Tsirelson's bound for a Bell operator with 4 + 4 observables

Hermitian operators Aᵢ on one system and Bⱼ on another all square to 1. Let E₀ be the least mean of H over all such operators and all states. Does the bound for numbers ±1 still hold?
  (a) H = A₁(B₁ + 2B₂) + A₂(2B₁ − B₂ − B₃ + B₄) + A₃(2B₂ − 2B₃) + A₄(B₂ − B₃ − 2B₄)
  (b) H = A₁(B₁ + 2B₂) + A₂(2B₁ + 2B₂ + 2B₃ + B₄) + A₃(B₂ − 2B₃) + A₄(B₂ − 2B₃ + 2B₄)
  (c) H = A₁(2B₁ + B₂) + A₂(2B₁ + 2B₂ + 2B₃ + 2B₄) + A₃(B₂ − B₃) + A₄(B₂ − B₃ + 2B₄)
  (d) H = A₁(B₁ + B₂) + A₂(B₁ − B₂ + B₃ + B₄) + A₃(B₂ − B₃) + A₄(B₂ − B₃ − B₄)

Bounds are rounded outwards (lower ones down, upper ones up). Percentages come from the rounded numbers as printed.

(a) Write H = Σ AᵢCᵢ. With numbers ±1, the best A's give −Σ|Cᵢ|, and B₁ = 1 loses nothing. The signs of the B's give Σ|Cᵢ| = 6 for ++++, 6 for +++−, 10 for ++−+, 12 for ++−−, 12 for +−++, 6 for +−+−, 8 for +−−+, 6 for +−−−. So classically H ≥ −12.

For operators, with braces for anticommutators,
  C₁² = 5 + 2{B₁, B₂}
  C₂² = 7 − 2{B₁, B₂} − 2{B₁, B₃} + 2{B₁, B₄} + {B₂, B₃} − {B₂, B₄} − {B₃, B₄}
  C₃² = 8 − 4{B₂, B₃}
  C₄² = 6 − {B₂, B₃} − 2{B₂, B₄} + 2{B₃, B₄}
Weights are chosen roughly in proportion to 1/√⟨Cᵢ²⟩ at a numerical minimum of ⟨H⟩. The anticommutators cancel or fit into squares: W = 6C₁² + 5C₂² + 4C₃² + 4C₄² = 121 + 2{B₁, B₂} − 10{B₁, B₃} + 10{B₁, B₄} − 15{B₂, B₃} − 13{B₂, B₄} + 3{B₃, B₄} = 194 − [(2/5)(5B₁ − B₂ + 5B₃ − 5B₄)² + (1/5)(11B₂ + 7B₃ + 5B₄)² + (1/35)(7B₂ + 8B₃)² + (13/35)B₃²] ≤ 194. As ⟨AᵢCᵢ⟩² ≤ ⟨Cᵢ²⟩, Cauchy–Schwarz gives ⟨H⟩² ≤ (1/6 + 1/5 + 1/4 + 1/4)·194 = 2522/15, and E₀ ≥ −12.9667.

In a singlet, spin components along unit vectors a and b have the mean product −a·b, so an Aᵢ along Cᵢ gives minus its length. With Pauli matrices Z and X, take B₁ = Z, B₂ = (3/5)Z + (4/5)X, B₃ = −(4/5)Z − (3/5)X, B₄ = −X. Then
  C₁ = (11/5)Z + (8/5)X, of length √185/5
  C₂ = (11/5)Z − (6/5)X, of length √157/5
  C₃ = (14/5)Z + (14/5)X, of length 14√2/5
  C₄ = (7/5)Z + (17/5)X, of length 13√2/5
and ⟨H⟩ ≤ −12.8630, which breaks the classical bound.

Hence −12.9667 ≤ E₀ ≤ −12.8630, a gap of 12% of the trial state's violation of the classical bound (12.863 − 12 = 0.863).

(b) The signs of the B's give Σ|Cᵢ| = 12 for ++++, 12 for +++−, 14 for ++−+, 8 for ++−−, 8 for +−++, 10 for +−+−, 6 for +−−+, 6 for +−−−. So classically H ≥ −14.

For operators,
  C₁² = 5 + 2{B₁, B₂}
  C₂² = 13 + 4{B₁, B₂} + 4{B₁, B₃} + 2{B₁, B₄} + 4{B₂, B₃} + 2{B₂, B₄} + 2{B₃, B₄}
  C₃² = 5 − 2{B₂, B₃}
  C₄² = 9 − 2{B₂, B₃} + 2{B₂, B₄} − 4{B₃, B₄}
Then W = 3C₁² + 2C₂² + 4C₃² + 2C₄² = 79 + 14{B₁, B₂} + 8{B₁, B₃} + 4{B₁, B₄} − 4{B₂, B₃} + 8{B₂, B₄} − 4{B₃, B₄} = 135 − [4(−2B₁ + B₂ + B₃ + B₄)² + 2(B₁ − 3B₂ + 2B₄)²] ≤ 135. So ⟨H⟩² ≤ (1/3 + 1/2 + 1/4 + 1/2)·135 = 855/4, and E₀ ≥ −3√95/2 ≥ −14.6202.

Take B₁ = Z, B₂ = (12/13)Z + (5/13)X, B₃ = −X, B₄ = (4/5)Z + (3/5)X. Then
  C₁ = (37/13)Z + (10/13)X, of length √1469/13
  C₂ = (302/65)Z − (41/65)X, of length √92885/65
  C₃ = (12/13)Z + (31/13)X, of length √1105/13
  C₄ = (164/65)Z + (233/65)X, of length √81185/65
and ⟨H⟩ ≤ −14.5776, which breaks the classical bound.

Hence −14.6202 ≤ E₀ ≤ −14.5776, a gap of 7.4% of the trial state's violation of the classical bound (14.5776 − 14 = 0.5776).

(c) The signs of the B's give Σ|Cᵢ| = 13 for ++++, 9 for +++−, 13 for ++−+, 5 for ++−−, 7 for +−++, 7 for +−+−, 3 for +−−+, 7 for +−−−. So classically H ≥ −13.

For operators,
  C₁² = 5 + 2{B₁, B₂}
  C₂² = 16 + 4{B₁, B₂} + 4{B₁, B₃} + 4{B₁, B₄} + 4{B₂, B₃} + 4{B₂, B₄} + 4{B₃, B₄}
  C₃² = 2 − {B₂, B₃}
  C₄² = 6 − {B₂, B₃} + 2{B₂, B₄} − 2{B₃, B₄}
Then W = 2C₁² + C₂² + 6C₃² + 2C₄² = 50 + 8{B₁, B₂} + 4{B₁, B₃} + 4{B₁, B₄} − 4{B₂, B₃} + 8{B₂, B₄} = 92 − [2(−2B₁ + 2B₂ + B₃)² + 4(B₁ − B₄)² + 8(B₂ − B₄)²] ≤ 92. So ⟨H⟩² ≤ (1/2 + 1 + 1/6 + 1/2)·92 = 598/3, and E₀ ≥ −14.1186.

Take B₁ = Z, B₂ = (12/13)Z + (5/13)X, B₃ = (5/13)Z − (12/13)X, B₄ = (12/13)Z + (5/13)X. Then
  C₁ = (38/13)Z + (5/13)X, of length √1469/13
  C₂ = (84/13)Z − (4/13)X, of length 4√442/13
  C₃ = (7/13)Z + (17/13)X, of length √2
  C₄ = (31/13)Z + (27/13)X, of length √10
and ⟨H⟩ ≤ −13.9936, which breaks the classical bound.

Hence −14.1186 ≤ E₀ ≤ −13.9936, a gap of 13% of the trial state's violation of the classical bound (13.9936 − 13 = 0.9936).

(d) The signs of the B's give Σ|Cᵢ| = 5 for ++++, 3 for +++−, 5 for ++−+, 9 for ++−−, 9 for +−++, 5 for +−+−, 3 for +−−+, 1 for +−−−. So classically H ≥ −9.

For operators,
  C₁² = 2 + {B₁, B₂}
  C₂² = 4 − {B₁, B₂} + {B₁, B₃} + {B₁, B₄} − {B₂, B₃} − {B₂, B₄} + {B₃, B₄}
  C₃² = 2 − {B₂, B₃}
  C₄² = 3 − {B₂, B₃} − {B₂, B₄} + {B₃, B₄}
Then W = 3C₁² + C₂² + 2C₃² + C₄² = 17 + 2{B₁, B₂} + {B₁, B₃} + {B₁, B₄} − 4{B₂, B₃} − 2{B₂, B₄} + 2{B₃, B₄} = 34 − [(B₁ − 2B₂ − B₃ − B₄)² + 2(B₂ + B₃)² + 3(B₃ − B₄)²] ≤ 34. So ⟨H⟩² ≤ (1/3 + 1 + 1/2 + 1)·34 = 289/3, and E₀ ≥ −17√3/3 ≥ −9.8150.

Take B₁ = Z, B₂ = −(5/13)Z − (12/13)X, B₃ = (3/5)Z + (4/5)X, B₄ = (3/5)Z + (4/5)X. Then
  C₁ = (8/13)Z − (12/13)X, of length 4√13/13
  C₂ = (168/65)Z + (164/65)X, of length 4√3445/65
  C₃ = −(64/65)Z − (112/65)X, of length 16√65/65
  C₄ = −(103/65)Z − (164/65)X, of length √37505/65
and ⟨H⟩ ≤ −9.6853, which breaks the classical bound.

Hence −9.8150 ≤ E₀ ≤ −9.6853, a gap of 19% of the trial state's violation of the classical bound (9.6853 − 9 = 0.6853).